Ground-state bootstrap of a Fermi–Pasta–Ulam–Tsingou chain with fixed ends

On the whole of ℝ², with ħ = 1, H = ½(p_x² + p_y²) + V and
  V = 0.5[x³ + (y − x)³ − y³] + 0.1[x⁴ + (y − x)⁴ + y⁴].
Bound the ground energy E₀ on both sides.

Bounds, including derived ones, are rounded outwards (lower ones down, upper ones up). Widths and growth factors come from the printed numbers, and keep two significant digits.

Expanded, V = 0.2x⁴ − 0.4x³y + 0.6x²y² − 0.4xy³ + 0.2y⁴ + 1.5x²y − 1.5xy². The ground state is invariant under (x, y) → (−y, −x). The partial derivatives of V are
  V_x = 0.8x³ − 1.2x²y + 1.2xy² − 0.4y³ + 3xy − 1.5y²
  V_y = −0.4x³ + 1.2x²y − 1.2xy² + 0.8y³ + 1.5x² − 3xy
Stationarity, ⟨[H, O]⟩ = 0, gives
  O = xp_x: ⟨p_x²⟩ = 0.8⟨x⁴⟩ − 1.2⟨x³y⟩ + 1.2⟨x²y²⟩ − 0.4⟨xy³⟩ + 3⟨x²y⟩ − 1.5⟨xy²⟩
  O = p_x: 0.8⟨x³⟩ − 1.2⟨x²y⟩ + 1.2⟨xy²⟩ − 0.4⟨y³⟩ + 3⟨xy⟩ − 1.5⟨y²⟩ = 0
So E₀ = ⟨ε⟩, with ε = 0.6x⁴ − 1.2x³y + 1.8x²y² − 1.2xy³ + 0.6y⁴ + 3.75x²y − 3.75xy².

Every state has ⟨O†O⟩ ≥ 0, and the ground state also has ⟨O†[H, O]⟩ ≥ 0, as O cannot lower its energy. For O = ∂_x + W, with a polynomial W, these are ⟨P⟩ ≥ 0 and ⟨N⟩ ≥ 0, where
  P = xV_x + W² − W_x, N = ½V_xx − 2WV_x + 0.5|∇W|², and likewise in the other variables.

From below:
  O = ∂_x − 0.49 + x − 0.25y + 0.26x² + 0.5xy − 0.34y²: P₁ = 0.8676x⁴ − 0.94x³y + 1.2732x²y² − 0.74xy³ + 0.1156y⁴ + 0.52x³ + 3.87x²y − 2.43xy² + 0.17y³ + 0.7452x² − 0.99xy + 0.3957y² − 1.5x − 0.255y − 0.7599
  O = ∂_y + 0.49 − 0.25x + y + 0.34x² − 0.5xy − 0.26y²: P₂ = 0.1156x⁴ − 0.74x³y + 1.2732x²y² − 0.94xy³ + 0.8676y⁴ − 0.17x³ + 2.43x²y − 3.87xy² − 0.52y³ + 0.3957x² − 0.99xy + 0.7452y² + 0.255x + 1.5y − 0.7599
  ε − 0.5P₁ − 0.5P₂ = 0.1084x⁴ − 0.36x³y + 0.5268x²y² − 0.36xy³ + 0.1084y⁴ − 0.175x³ + 0.6x²y − 0.6xy² + 0.175y³ − 0.57045x² + 0.99xy − 0.57045y² + 0.6225x − 0.6225y + 0.7599
This equals −0.5 + vᵀGv, where the positive pivots of G's Gaussian elimination show that it is a sum of squares:
  v = (y², xy, x², y, x, 1), G = [0.1084, −0.18, 0.0936, 0.0875, −0.106, −0.35; −0.18, 0.3396, −0.18, −0.194, 0.194, 0.601; 0.0936, −0.18, 0.1084, 0.106, −0.0875, −0.35; 0.0875, −0.194, 0.106, 0.12955, −0.106, −0.31125; −0.106, 0.194, −0.0875, −0.106, 0.12955, 0.31125; −0.35, 0.601, −0.35, −0.31125, 0.31125, 1.2599], pivots ≈ 0.11, 0.041, 0.013, 5.6×10⁻⁴, 5.3×10⁻⁴, 0.0070
Hence E₀ ≥ −0.5.

From above:
  O = ∂_x + 2.1x − 0.3y: N₃ = −3.36x⁴ + 5.52x³y − 5.76x²y² + 2.4xy³ − 0.24y⁴ − 12.6x²y + 8.1xy² − 0.9y³ + 1.2x² − 1.2xy + 0.6y² + 1.5y + 2.25
  O = ∂_y − 0.3x + 2.1y: N₄ = −0.24x⁴ + 2.4x³y − 5.76x²y² + 5.52xy³ − 3.36y⁴ + 0.9x³ − 8.1x²y + 12.6xy² + 0.6x² − 1.2xy + 1.2y² − 1.5x + 2.25
  −ε − 0.21N₃ − 0.21N₄ + 0.06V_x − 0.06V_y = 0.156x⁴ − 0.4632x³y + 0.6192x²y² − 0.4632xy³ + 0.156y⁴ − 0.117x³ + 0.453x²y − 0.453xy² + 0.117y³ − 0.468x² + 0.864xy − 0.468y² + 0.315x − 0.315y − 0.945
This equals −1.6 + vᵀGv:
  v = (y², xy, x², y, x, 1), G = [0.156, −0.2316, 0.09841, 0.0585, −0.08996, −0.2704; −0.2316, 0.42238, −0.2316, −0.13654, 0.1365, 0.4875; 0.09841, −0.2316, 0.156, 0.09, −0.0585, −0.2704; 0.0585, −0.13654, 0.09, 0.0728, −0.0555, −0.1575; −0.08996, 0.1365, −0.0585, −0.0555, 0.0728, 0.1575; −0.2704, 0.4875, −0.2704, −0.1575, 0.1575, 0.655], pivots ≈ 0.16, 0.079, 8.5×10⁻⁴, 0.018, 1.8×10⁻⁴, 0.043
Hence E₀ ≤ 1.6.

Give weight 1 to x and y and weight 2 to each momentum. Both conditions, for all O up to a total weight, and stationarity, for products of two such O, form a semidefinite program in the moments. Its least and greatest ⟨H⟩ bound E₀, and its duals are checked exactly. The width between the bounds is relative to the zero-point energy, E₀ − min V ≈ 1.92.

constraints | free moments | lower | upper | width | seconds
⟨V⟩ with position moments only | 8 | −1.4649 | none | — | 0.02
weight 2, without ⟨O†[H, O]⟩ ≥ 0 | 7 | −0.43 | none | — | 0.02
weight 2 (8 operators) | 9 | −0.43 | 1.22 | 0.86 | 0.04
weight 3 (16 operators) | 19 | 0.390 | 0.90 | 0.27 | 0.08
weight 4 (30 operators) | 29 | 0.4547 | 0.70 | 0.13 | 0.2
weight 5 (50 operators) | 47 | 0.456057 | 0.4589 | 0.0015 | 1
weight 6 (80 operators) | 64 | 0.45608348 | 0.4560927 | 4.8×10⁻⁶ | 3
weight 7 (120 operators) | 92 | 0.45608375 | 0.45608382 | 3.6×10⁻⁸ | 17

Trial states give E₀ ≤ 0.542 (Hartree product) and E₀ ≤ 0.45608377 (44 oscillator states a variable). The bootstrap's upper bound passes the first at weight 5.

With constraints left out at weight 5, each bound's distance from the opposite end of the best interval, [0.45608375, 0.45608377], grows by the factor in brackets:

restriction | lower | upper
no product of two momenta | 0.4549 (×44) | 0.74 (×100)
no O above weight 2 mixes variables | 0.376 (×3000) | 0.80 (×120)
⟨O†O⟩ only without momenta | 0.4518 (×160) | 0.541 (×30)
⟨O†[H, O]⟩ ≥ 0 only to weight 4, stationarity kept | 0.4547 (×52) | 0.70 (×87)
⟨O†O⟩ only to weight 4 | 0.45579 (×11) | 0.507 (×18)

The same constraints bound other means. The further columns are uncertified.

mean of | certified at weight 5 | a loose optimum at weight 2, without ⟨O†[H, O]⟩ ≥ 0 | Hartree product state
x | [0.5477, 0.5536] | 0.25 | 0.73
x² | [0.9559, 0.9646] | 2.55 | 0.95
xy | [−0.362, −0.349] | 0.72 | −0.54
x⁴ | [2.036, 2.087] | 10.38 | 1.78
p_x² | [0.6438, 0.6474] | 0.53 | 0.71

The covariance of x and y is in [−0.063, −0.042], so they are anticorrelated. O = x + y − 0.42x² + 0.42y² + 0.05x³ + 0.08x²y + 0.08xy² + 0.05y³ has zero mean, ⟨O[H, O]⟩ ≤ 1.0855 and ⟨O²⟩ ≥ 2.1133, so E₁ − E₀ ≤ 0.514 (diagonalization gives 0.456). The variance of x is at least 0.649, so the dipole sum rule makes its polarizability at least 4 × 0.649² ≥ 1.684.